A moment hierarchy for spins 1 on a polyhedron of 6 quadrilaterals and 12 pentagons

All 26 sites have spin s = 1. H = Σ J Sᵢ·Sⱼ over 42 bonds:
J = 1 on the path 1–2–…–26, 1–5, 1–8, 2–10, 3–12, 4–19, 6–20, 7–24, 9–25, 11–14, 11–25, 12–19, 13–17, 15–26, 16–22, 18–21, 20–24, 23–26
It has 2.5×10¹² states and 12 site symmetries. Enclose its ground-state energy E₀.

Bounds are rounded outwards (lower ones down, upper ones up). Gaps and percentages come from the printed bounds.

Luttinger–Tisza. As a matrix, J + diag(μ) ⪰ 0 for μ = 2.27 on {1,16}, 1.99 on {2,5,8,15,17,22}, 2.37 on {3,4,6,7,9,10,13,14,18,21,23,26} and 3.46 on {11,12,19,20,24,25}. Then H + ½Σ μSᵢ² is a sum of squares, and E₀ ≥ −½Σ μ s(s+1) = −½(2×2.27×2 + 6×1.99×2 + 12×2.37×2 + 6×3.46×2) ≥ −65.680. With s² instead, unentangled states have ⟨H⟩ ≥ −32.840.

Or split H into solvable pieces and their symmetry images, and add up the minima. S(A) sums the spins on the sites A:
  0.5 S₁₁·S(10,12,14,25) ≥ −0.5×1×(4 + 1) = −2.5 [6 images]
  0.5 S₁·S(2,5,8) ≥ −0.5×1×(3 + 1) = −2; likewise S₁₆·S(15,17,22)
  0.5 S₂·S(1,3,10) ≥ −0.5×1×(3 + 1) = −2 [6 images]
  0.5 S₃·S(2,4,12) ≥ −0.5×1×(3 + 1) = −2 [12 images]
Pairs in several pieces get their full J: 2×0.5 = 1 on 1–2, 2–3, 3–4, 3–12, 11–12 (and pairs equivalent by symmetry). So E₀ ≥ −6×2.5 − 2×2 − 6×2 − 12×2 = −55. Luttinger–Tisza's optimum would make 0.5 S₁₁·S(10,12,14,25) ≈ −3.46, below its minimum.

Singlets on 1–8, 2–10, 3–4, 5–6, 7–24, 9–25, 11–14, 12–13, 15–26, 16–17, 18–19, 20–21, 22–23 give E₀ ≤ −13×2 = −26.

Matrix-product states of spin 0 keeping 10, 30, 100 and 300 multiplets (76 s) certify E₀ ≤ −41.067, −42.485, −42.851 and −42.935. From below, minimize ⟨H⟩ over moments that obey ⟨O†O⟩ ≥ 0 for O in a growing span of operators, and two commutator conditions that any ground state meets. Quadratics are Sᵢ·Sⱼ, Sᵢ×Sⱼ and the symmetric traceless tensors SᵢᵃSⱼᵇ (also with i = j). Gaps are relative to the best trial energy, −42.935:
  the identity and the 26 spins, which is Luttinger–Tisza with the best μ (36 moments, <0.1 s): E₀ ≥ −65.644, gap 53%
  + quadratics on the 42 bonds (395 moments, 0.3 s): E₀ ≥ −47.029, gap 9.5%
  + quadratics on 126 pairs within distance 2 (1962 moments, 7 s): E₀ ≥ −46.705, gap 8.8%
  + ⟨[H, Sᵢ·Sⱼ×Sₖ]⟩ = 0 on connected sites (1962 moments, 7 s): E₀ ≥ −46.703, gap 8.8%
  + ⟨[O†, [H, O]]⟩ ≥ 0 on bonds (1962 moments, 8 s): E₀ ≥ −46.668, gap 8.7%
So −1.7950 ≤ E₀/26 ≤ −1.6513. Entanglement gains at least −32.84 + 42.935 = 10.095, and the enclosure's width, 3.733, is 37% of that.

The quadratics gain 18.939 in reaching −46.705. That bound falls to −48.264 (8% of the gain lost) without Sᵢ·Sⱼ, falls to −57.671 (58% of the gain lost) without Sᵢ×Sⱼ and barely changes without the tensors.

Uncertified mean ⟨Sᵢ·Sⱼ⟩ in the last relaxation (trial state in brackets), for 96 of the 325 pairs:
  distance 1: −1.110 (−0.987) on 6 pairs like 1–2, −1.068 (−0.943) on 12 pairs like 2–3, −1.254 (−1.195) on 6 pairs like 3–4, −1.125 (−1.058) on 12 pairs like 3–12, −1.028 (−0.972) on 6 pairs like 11–12
  distance 2: 0.271 (0.206) on 12 pairs like 1–3, 0.317 (0.301) on 12 pairs like 2–4
  distance 3: −0.054 (−0.051) on 12 pairs like 1–11
  distance 4: 0.050 (0.028) on 12 pairs like 1–13
  distance 5: −0.148 (−0.075) on 6 pairs like 1–15
The pieces' gap of 28% arises as the trial state's unrounded correlations give 0.5 S₁₁·S(10,12,14,25) ≈ −2.03 against −2.5, 0.5 S₁·S(2,5,8) ≈ −1.48 against −2, 0.5 S₂·S(1,3,10) ≈ −1.44 against −2 and 0.5 S₃·S(2,4,12) ≈ −1.60 against −2.

With ⟨H⟩ at most the trial energy, quadratics and commutators certify that in any ground state ⟨Sᵢ·Sⱼ⟩, averaged over the 12 pairs like 2–3, is in [−1.394, −0.397], out of [−2, 1]. Likewise S(S+1) ≤ 39.4, so the total spin is at most 5.